An off-centre donor in a parabolic well and a perpendicular magnetic field

The confinement has ω_z = 0.25, and B = 3 lies along z. In effective atomic units and without spin, H = ½(p + A)² + 0.03125(z − 0.5)² − 1/r, with A = (−1.5y, 1.5x, 0). Enclose E, the lowest level with L_z = m = −3, in the 3D continuum.

Bounds, including intermediate ones, are rounded outwards (lower ones down, upper ones up). Gaps and percentages come from the printed numbers.

In this sector H = H₀ − 1/r with H₀ = ½p² + 1.125ρ² + 0.03125z² − 0.03125z − 575/128, where ρ² = x² + y². Its transverse frequency is 1.5. Its spectrum in the sector starts at E₀ = 4·1.5 + 0.5·0.25 − 4.5 = 1.625.

Dropping the harmonic terms leaves the Coulomb level n = 4, so E ≥ −1/32 − 4.5. By the diamagnetic inequality, 0.275(p + A)² − 1/r ≥ −0.5/0.55. The rest of H is at least 0.7588, so E ≥ −0.1503. The tangent 1.125ρ² ≥ 4.4237 − 4.34875/ρ² turns |m| = 3 into 0.55 and n into 1.55, so dropping the well in z, E ≥ −0.2845. Giving 0.049p² to the attraction puts its level n = 4 at −0.03125/0.098. Then H₀ − 0.049p² starts at 6.125·√0.902 − 4.5 ≥ 1.3171. Together, E ≥ 0.9982. From above, the trial function r³ e^(−λr) with nℓ = 4f has ⟨H⟩ = 0.5λ² − 0.25λ − 575/128 + (1445/64)/λ², and λ = 2.7 gives E ≤ 1.5750.

To prove E ≥ ε, show that H − ε has no negative eigenvalue. For a share t of the kinetic energy, write H − ε = [t(p² + λ²)/2 − 1/r] + W. The bracket is diagonal in the Sturmians, which are Coulomb functions with the common exponent λ and ⟨1/r⟩ = 1. Its entries are tλn − 1, with n = radial nodes + ℓ + 1, so only the first few are negative. If W ≥ 0, then W ≥ WP(PWP)⁻¹PW for any projector P (Aronszajn), and with P on a few Sturmians that leaves a finite matrix. For one function φ, with w = ⟨s, Wφ⟩ on each Sturmian s, the determinant changes sign, so that one negative eigenvalue is lifted, if ⟨φ, Wφ⟩ + Σw²/(tλn − 1) < 0. Sturmians left out of a table have w = 0.

Take t = 0.0781, λ = 3 and ε = 1.026. Then H₀ − 0.03905p² starts at 6.125·√0.9219 − 4.5 ≥ 1.3809. That is at least ε + tλ²/2 = 1.37745, so W ≥ 0. For the single Sturmian φ with nℓ = 4f,
  Wφ = [11.0628/r − 10.0181875 + 1.125ρ² + 0.03125z² − 0.03125z]φ.
The table has each operator's element between s and φ at λ = 1. By scaling, w is their sum with the weights −10.0181875/3 ≈ −3.3394, 1.125/3³ ≈ 0.041667, 0.03125/3³ ≈ 0.0011574 and −0.03125/3² ≈ −0.0034722, plus 11.0628 for s = φ.
s (nℓ) | overlap | ρ² | z² | z | w | tλn − 1 | w²/(tλn − 1)
4f | 4 | 80 | 10 | 0 | 1.050 | −0.0628 | −17.56
5f | −√2 | −60√2 | −15√2/2 | 0 | 1.175 | 0.1715 | 8.050
5g | 0 | 0 | 0 | 5√2 | −0.02455 | 0.1715 | 0.0035
6f | 0 | 40 | 5 | 0 | 1.672 | 0.4058 | 6.889
6g | 0 | 0 | 0 | −√5 | 0.007764 | 0.4058 | 1.5e-4
6h | 0 | −8√5 | 8√5 | 0 | −0.7247 | 0.4058 | 1.294
7f | 0 | −4√30/3 | −√30/6 | 0 | −0.3053 | 0.6401 | 0.1456
7h | 0 | 4√15/3 | −4√15/3 | 0 | 0.2092 | 0.6401 | 0.06837
The last column and ⟨φ, Wφ⟩ = 1.050 add up to −0.059 < 0. That lifts the bracket's only negative entry, so E ≥ 1.026.

Now P takes all Sturmians with n ≤ N. The upper bound is Rayleigh–Ritz's in the same shells, with its own λ, and both are checked in interval arithmetic.
N | functions | λ | t | lower | upper | gap/binding | seconds, given λ
4 | 1 | 2.9 | 0.081 | 1.027 | 1.58 | 1.0 | 0.01
5 | 3 | 3.5 | 0.064 | 1.033 | 1.35 | 0.57 | 0.01
6 | 6 | 3 | 0.0754 | 1.048 | 1.18 | 0.24 | 0.01
8 | 15 | 4 | 0.051 | 1.058 | 1.099 | 0.074 | 0.01
10 | 28 | 4 | 0.0502 | 1.0676 | 1.0817 | 0.025 | 0.02
13 | 55 | 4 | 0.04987 | 1.07131 | 1.0733 | 0.0036 | 0.04
17 | 105 | 4 | 0.04983 | 1.071740 | 1.07189 | 2.7e-4 | 0.1
23 | 210 | 4 | 0.04983 | 1.0717839 | 1.0717869 | 5.4e-6 | 0.4
31 | 406 | 5 | 0.03548 | 1.071785523 | 1.071785587 | 1.2e-7 | 2
The binding energy obeys 0.553214413 ≤ E₀ − E ≤ 0.553214477, and relative gaps use its lower end. The earlier lower bounds fall short of the best upper one by 1010% (free atom), 221% (diamagnetic inequality), 245% (tangent), 13% (shared kinetic energy) and 8.3% (one-function projection).

Keeping only the lowest angular momenta, at N = 17 and the same λ, with t searched afresh:
max ℓ | its weight in ψ at N = 31 (uncertified) | lower | upper
3 | 0.8265 | 1.047 | 1.27
4 | 0.0042 | 1.047 | 1.26
5 | 0.1320 | 1.0651 | 1.123
6 | 0.0021 | 1.0651 | 1.123
7 | 0.0271 | 1.0696 | 1.088

The best Ritz function's moments (uncertified), with the first trial's in brackets, are ⟨1/r⟩ ≈ 0.578 (0.675), ⟨ρ²⟩ ≈ 2.57 (2.74), ⟨z²⟩ ≈ 1.27 (0.343) and ⟨z⟩ ≈ 0.190 (0).

Varying a factor on the confining frequencies:
factor | E₀ | binding at least | at most
0.3 | 1.5375 | 0.51040 | 0.51041
0.7 | 1.5875 | 0.53870 | 0.53871
1 | 1.625 | 0.55321 | 0.55322
1.4 | 1.675 | 0.56722 | 0.56728

The sector's lowest level of H + gz is concave in g, and its slope is the mean ⟨z⟩. So the chords between lower bounds at ±g and E ≤ 1.071785587 enclose that mean.
g | lower at g | lower at −g | mean ≥ | ≤
0.009 | 1.073246777 | 1.069825302 | 0.162 | 0.218
0.0009 | 1.071954012 | 1.071612045 | 0.1871 | 0.1929
0.00009 | 1.071802596 | 1.071768398 | 0.1889 | 0.1910